12 + 2 unequal charges on the sphere S² with the long-range repulsion −r

14 classical particles lie on the unit sphere in ℝ³: 12 of kind A with charge q = 1 and 2 of kind B with charge q = 2. A pair at chord distance r has the energy qq′ times −r. Enclose the lowest total energy E₀.

Bounds are rounded outwards (lower ones down, upper ones up). Unless stated otherwise, gaps come from the printed bounds, and shares of the gap are rounded so that they add up.

With t = x·y = 1 − r²/2, two unit charges have f(t) = −(2 − 2t)^(1/2). The zonal polynomials of S² are P₁ = t, P₂ = (3t² − 1)/2, P₃ = (5t³ − 3t)/2, P₄ = (35t⁴ − 30t² + 3)/8, … By the addition theorem, Σ_ij z_i z_j P_k(t_ij) ≥ 0 for any weights z.

First take z = q. Then any h = Σ c_k P_k ≤ f with c₁, c₂, … ≥ 0 gives E₀ ≥ [256c₀ − 20h(1)]/2, as Σq = 16 and Σq² = 20. That is the Delsarte–Yudin problem for M = 64/5 ≈ 12.8 equal particles. If their low multipoles vanished, a particle's partners would have Σ t^j = M⟨t^j⟩ − 1, with the uniform average ⟨t^j⟩, that is −1, 3.2667, −1, 1.56, −1, 0.8286, … The best h of degree m touches f at the nodes t of their Gauss or Radau rule, with weights w, and proves 10 Σ w f. The table uses the unrounded t and w.
m | t (w) | f(t) | lower bound
1 | −0.085 (11.8) | −1.473 | −173.81
2 | −1 (2.87), 0.210 (8.93) | −2.000, −1.257 | −169.69
3 | −0.634 (5.57), 0.406 (6.23) | −1.808, −1.090 | −168.579
4 | −1 (1.13), −0.424 (5.48), 0.471 (5.2) | −2.000, −1.688, −1.028 | −168.396
5 | −0.911 (1.75), −0.360 (5.05), 0.482 (5) | −1.955, −1.649, −1.018 | −168.381

A single h touches f at the same t for all pairs, whatever their charges. Instead give pairs of the kinds a and b their own h_ab = c_ab + Σ G_k[a, b] P_k ≤ f. If the matrices G_k are positive semidefinite, each multipole term T_k = ½ Σ_ij q_i q_j G_k[a_i, a_j] P_k(t_ij) is nonnegative, and E is a constant plus Σ_pairs qq′(f − h_ab) + Σ T_k. A certificate of degree 4, checked in interval arithmetic, is
h_AA = −1.34293 + 0.7763 P₁ + 0.1564 P₂ + 0.0506 P₃ + 0.0134 P₄
h_AB = −1.34771 + 0.7619 P₁ + 0.1393 P₂ + 0.0361 P₃ + 0.0064 P₄
h_BB = −1.35351 + 0.7479 P₁ + 0.1241 P₂ + 0.0258 P₃ + 0.0031 P₄
The G_k pass an exact positivity test, with determinants 0.00010, 4.8×10⁻⁶, 2.3×10⁻⁶, 5.8×10⁻⁷. The constant is qq′c_ab for each pair, less ½q² Σ_k G_k[a, a] for each particle:
E₀ ≥ 66 × (−1.34293) + 48 × (−1.34771) + 4 × (−1.35351) − 6 × 0.9967 − 4 × 0.9009 = −168.3213.

Semidefinite programs give the best certificates. The middle columns are the dual optimum's nearest shell with at least 0.05 partners, as t (partners), and are uncertified.
degree | A around A | A around B | B around B | lower bound | seconds
1 | −0.047 (11) | −0.127 (12) | −0.212 (1) | −173.77 | 0.05
2 | 0.264 (8.42) | 0.144 (8.76) | 0.011 (1) | −169.64 | 0.07
4 | 0.564 (4.59) | 0.319 (6.25) | 0.126 (0.66) | −168.3158 | 0.1
5 | 0.585 (4.22) | 0.359 (5.24) | 0.138 (1) | −168.2697 | 0.1
6 | 0.585 (4.25) | 0.377 (4.73) | 0.191 (1) | −168.26153 | 0.2
10 | 0.587 (4.2) | 0.376 (4.74) | 0.188 (1) | −168.26063 | 0.3
18 | 0.587 (4.19) | 0.375 (4.75) | 0.189 (1) | −168.26055 | 0.5

The best of 800 numerical descents (point group D6d) has its nearest pairs in these ranges (up to four in a row).
pairs | t (partners) | energy of all such pairs
A around A | 0.59 to 0.57 (4), −0.15 (2), −0.28 (2), −0.71 (1) | −93.675765
A around B | 0.38 (6), −0.38 (6) | −66.582205
B around B | −1 (1) | −8.000000
So −168.26055 ≤ E₀ ≤ −168.25797. Relative to the correlation energy (the 10.92 saved over random positions), the gap is 1.1% with a single h of degree 5, and with matrices 50% at degree 1, 13% at 2, 0.53% at 4, 0.11% at 5, 0.033% at 6, 0.024% at 10 and 0.024% at 18.

From unrounded values, the last gap comes from f − h on BB pairs (36%), T₆ (18%), T₈ (14%), T₉ (9%) and other terms, each no larger (23% in all). In the degree-18 certificate, the top eigenvectors of G₁, G₂, …, times the charges, weight a B 1.95, 1.71, 1.24, 0.53 times as much as an A, against the charge ratio 2.